Is the CCSD density matrix that of any state? H₂PF with P–H at 2.4 Å, (4e, 4o)

The model geometry is Cs, with these bond lengths in Å: P–F 1.62; each P–H 1.44. Angles: H1–P–H2 91°, H1–P–F 98°. From there P–H1 and P–H2 are set to 2.4 Å, the pieces moving rigidly. H is the Coulomb Hamiltonian of 4 electrons in the 4 natural orbitals of a ¹A′ CASSCF/cc-pVDZ solution, with 11 inner orbitals (9 a′, 2 a″) kept full. This finite model is defined by its integrals in double precision, and its lower bounds say nothing about the continuum.

Orbitals (Cs labels; main atomic weights):
1 (a′): σ(P–H); H 1s 49%, P 3p 49%
2 (a″): σ(P–H); H 1s 52%, P 3p 46%
3 (a′): σ*(P–H); H 1s 49%, P 3p 47%
4 (a″): σ*(P–H); P 3p 50%, H 1s 48%

The determinant Φ with occupations |2200⟩ lies at −441.0900 hartree. E is H's lowest singlet eigenvalue, in millihartree (mEh) from there, and −E will be called the correlation energy. Which positivity conditions do the CCSD moments break, and does that take the CCSD energy below E?

Energy bounds are rounded outwards (lower ones down, upper ones up), and the Hartree–Fock, MP2, CCSD and CCSD(T) energies towards E. The bounds' gaps, and the percentages that follow, come from the printed numbers.

⟨H⟩ is linear in the one- and two-electron density matrices (the moments), so its minimum under conditions that every state obeys is a lower bound, here certified in interval arithmetic. The minimizing moments are called the optimum. With annihilators a, occupations n = a†a and their total N, ⟨B†B⟩ ≥ 0 for any linear combination B of monomials aa (D), a†a† (Q) or a†a (G). For aaa (T1) or a†aa (T2), the three-electron terms cancel in ⟨B†B + BB†⟩ ≥ 0. The moments are spin-invariant, and obey the sum rules ⟨X(N − 4)⟩ = ⟨XS_z⟩ = 0 for X = 1 or a†a.

Full CI (12 ¹A′ functions) gives a state Ψ with the leading weights |2200⟩ 0.746, |1111⟩ 0.112, |2002⟩ 0.048, |0220⟩ 0.047, |0022⟩ 0.018, |2020⟩ 0.015. Ψ proves E ≤ −121.058 and is numerically exact, so a lower bound's gap to that is its own slack. MP2, CCSD (iterated from the CISD amplitudes) and CCSD(T) are floating-point values for the same H, on the restricted Hartree–Fock solution that Φ relaxes to. Its HOMO–LUMO gap is 0.39 hartree. In mEh from Φ, it lies at −0.123, MP2 at −62.408, CCSD at −121.424 and CCSD(T) at −121.575.

The CCSD moments are symmetrized matrix elements between its left (Λ) and right states. They obey the sum rules and give its energy, but since the two states differ, squares need not be positive. Like the optima, they are uncertified. In this selection, n with no arrow counts both spins, and S is an orbital's spin.
rounded mean of | Ψ | CCSD | DQG+T1+T2 | DQG
n₁ | 1.730 | 1.719 | 1.729 | 1.722
n₂ | 1.726 | 1.720 | 1.727 | 1.721
n₃ | 0.273 | 0.280 | 0.273 | 0.277
n₄ | 0.271 | 0.281 | 0.271 | 0.279
a†₄↑a†₄↓a₂↓a₂↑ | −0.218 | −0.229 | −0.218 | −0.254
a†₃↑a†₃↓a₁↓a₁↑ | −0.217 | −0.229 | −0.218 | −0.252
a†₃↑a†₃↓a₂↓a₂↑ | −0.123 | −0.108 | −0.121 | −0.104
S₁·S₂ | −0.083 | −0.097 | −0.085 | −0.075
S₁·S₄ | −0.008 | −0.018 | −0.008 | −0.009

An eigenvalue is the least value of a condition's mean square over B with coefficients of norm 1. For the CCSD moments:
condition | eigenvalue | its operator B
D | −0.0041 | 0.71 a₃↓a₃↑ − 0.69 a₄↓a₄↑ + 0.12 a₁↓a₁↑ − 0.11 a₂↓a₂↑ + …
Q | −0.0041 | 0.71 a†₂↑a†₂↓ − 0.69 a†₁↑a†₁↓ + 0.12 a†₄↑a†₄↓ − 0.11 a†₃↑a†₃↓ + …
G | −0.0044 | 0.51 a†₂↑a₃↑ + 0.51 a†₂↓a₃↓ − 0.47 a†₁↑a₄↑ − 0.47 a†₁↓a₄↓ + …
T1 | −0.0011 | 0.57 a₄↑a₂↓a₂↑ − 0.53 a₃↓a₂↑a₁↑ + 0.34 a₃↑a₂↑a₁↓ − 0.31 a₄↑a₁↓a₁↑ − 0.28 a₄↑a₃↑a₁↓ + …
T2 | −0.0072 | 0.44 n₃↓a₁↑ + 0.40 n₃↑a₁↑ − 0.32 a†₁↓a₃↓a₃↑ + 0.30 n₄↑a₁↑ + 0.26 n₄↓a₁↑ + …

CCSD violates D, for example on orbitals 1 [σ(P–H)] and 3, 4 [σ*(P–H)]. Take B₁ = a₁↓a₁↑, B₂ = a₄↓a₄↑ and B₃ = a₃↓a₃↑.
rounded mean of | Ψ | CCSD
B₁†B₁ = n₁↑n₁↓ | 0.8089 | 0.7934
B₂†B₂ = n₄↑n₄↓ | 0.0793 | 0.0741
B₃†B₃ = n₃↑n₃↓ | 0.0805 | 0.0740
B₁†B₂ = a†₁↑a†₁↓a₄↓a₄↑ | −0.1178 | −0.1085
B₁†B₃ = a†₁↑a†₁↓a₃↓a₃↑ | −0.2172 | −0.2287
B₂†B₃ = a†₄↑a†₄↓a₃↓a₃↑ | 0.0527 | 0.0585
For B = B₁ − 2B₂ + 4B₃, the last column gives ⟨B†B⟩ = 0.7934 + 4×0.0741 + 16×0.0740 + 4×0.1085 − 8×0.2287 − 16×0.0585 = −0.0578, against 0.3045 in Ψ.

CCSD violates Q, for example on orbitals 1, 2 [σ(P–H)] and 4 [σ*(P–H)]. Take B₁ = a†₄↑a†₄↓, B₂ = a†₁↑a†₁↓ and B₃ = a†₂↑a†₂↓.
rounded mean of | Ψ | CCSD
B₁†B₁ = (1−n₄↑)(1−n₄↓) = 1 − n₄↑ − n₄↓ + n₄↑n₄↓ | 0.8086 | 0.7935
B₂†B₂ = (1−n₁↑)(1−n₁↓) = 1 − n₁↑ − n₁↓ + n₁↑n₁↓ | 0.0789 | 0.0742
B₃†B₃ = (1−n₂↑)(1−n₂↓) = 1 − n₂↑ − n₂↓ + n₂↑n₂↓ | 0.0809 | 0.0738
B₁†B₂ = a₄↓a₄↑a†₁↑a†₁↓ = a†₁↑a†₁↓a₄↓a₄↑ | −0.1178 | −0.1085
B₁†B₃ = a₄↓a₄↑a†₂↑a†₂↓ = a†₂↑a†₂↓a₄↓a₄↑ | −0.2177 | −0.2286
B₂†B₃ = a₁↓a₁↑a†₂↑a†₂↓ = a†₂↑a†₂↓a₁↓a₁↑ | 0.0527 | 0.0585
For B = B₁ − 2B₂ + 4B₃, the last column gives ⟨B†B⟩ = 0.7935 + 4×0.0742 + 16×0.0738 + 4×0.1085 − 8×0.2286 − 16×0.0585 = −0.0597, against 0.3050 in Ψ.

CCSD violates G, for example on orbitals 1, 2 [σ(P–H)] and 3, 4 [σ*(P–H)]. Take B₁ = a†₃↑a₂↓, B₂ = a†₄↑a₁↓ and B₃ = a†₂↑a₃↓.
rounded mean of | Ψ | CCSD
B₁†B₁ = n₂↓(1−n₃↑) = n₂↓ − n₂↓n₃↑ | 0.7848 | 0.7609
B₂†B₂ = n₁↓(1−n₄↑) = n₁↓ − n₁↓n₄↑ | 0.7864 | 0.7606
B₃†B₃ = (1−n₂↑)n₃↓ = n₃↓ − n₂↑n₃↓ | 0.0584 | 0.0410
B₁†B₂ = a†₂↓a₃↑a†₄↑a₁↓ = −a†₂↓a†₄↑a₃↑a₁↓ | 0.0384 | 0.0390
B₁†B₃ = a†₂↓a₃↑a†₂↑a₃↓ = −a†₂↑a†₂↓a₃↓a₃↑ | 0.1228 | 0.1078
B₂†B₃ = a†₁↓a₄↑a†₂↑a₃↓ = −a†₁↓a†₂↑a₄↑a₃↓ | 0.1584 | 0.1519
For B = B₁ + 2B₂ − 9B₃, the last column gives ⟨B†B⟩ = 0.7609 + 4×0.7606 + 81×0.0410 + 4×0.0390 − 18×0.1078 − 36×0.1519 = −0.1285, against 0.9016 in Ψ.

CCSD violates T1, for example on orbitals 1, 2 [σ(P–H)] and 3, 4 [σ*(P–H)]. Take B₁ = a₄↑a₂↓a₂↑ and B₂ = a₃↓a₂↑a₁↑ (braces are anticommutators).
rounded mean of | Ψ | CCSD
{B₁†, B₁} = n₂↑n₂↓n₄↑ + (1−n₂↑)(1−n₂↓)(1−n₄↑) = 1 − n₂↑ − n₂↓ − n₄↑ + n₂↑n₂↓ + n₂↑n₄↑ + n₂↓n₄↑ | 0.0292 | 0.0279
{B₂†, B₂} = n₁↑n₂↑n₃↓ + (1−n₁↑)(1−n₂↑)(1−n₃↓) | 0.0005 | 0.0015
{B₁†, B₂} = −[n₂↑ + (1−n₂↑)]a†₂↓a†₄↑a₃↓a₁↑ = −a†₂↓a†₄↑a₃↓a₁↑ | 0.0038 | 0.0076
In the last column the cross term's size exceeds the Cauchy–Schwarz limit √(0.0279×0.0015) = 0.0065. For B = B₁ − 3B₂, ⟨B†B + BB†⟩ = 0.0279 + 9×0.0015 − 6×0.0076 = −0.0042, against 0.0109 in Ψ.

The lower bounds L are:
conditions | L | gap over −E | seconds
DQ | −202.118 | 67% | 0.02
DQG | −123.579 | 2.1% | 0.04
DQG+T1 | −121.494 | 0.36% | 0.05
DQG+T1+T2 | −121.156 | 0.081% | 0.1
Each comes with an identity ⟨H⟩ − L = a sum of squares, which holds for any moments that obey the sum rules. Split by condition, the certificates found give, in mEh:
certificate | moments | D | Q | G | T1 | T2 | rounding | ⟨H⟩ − L
DQ | Ψ | 42.774 | 38.286 | – | – | – | 0.000 | 81.060
DQ | CCSD | 42.169 | 38.525 | – | – | – | 0.000 | 80.694
DQG | Ψ | 0.384 | 0.175 | 1.962 | – | – | 0.000 | 2.521
DQG | CCSD | 0.017 | 0.086 | 2.051 | – | – | 0.001 | 2.155
DQG+T1 | Ψ | 0.007 | 0.274 | 0.086 | 0.069 | – | 0.000 | 0.436
DQG+T1 | CCSD | −0.138 | −0.461 | 0.456 | 0.213 | – | 0.000 | 0.070
DQG+T1+T2 | Ψ | 0.003 | 0.005 | 0.046 | 0.003 | 0.041 | 0.000 | 0.098
DQG+T1+T2 | CCSD | −0.088 | −0.249 | 0.282 | 0.041 | −0.255 | 0.001 | −0.268

Only DQG+T1+T2 shows that CCSD is below E, and puts it at least 0.268 mEh below (about 0.22% of −E). The most negative term of the DQG+T1+T2 certificate is from T2. DQG+T1 already shows that CCSD(T) is below E, and DQG+T1+T2 puts it at least 0.419 mEh below (about 0.35% of −E). MP2 is at least 58.650 mEh above E (about 48% of −E).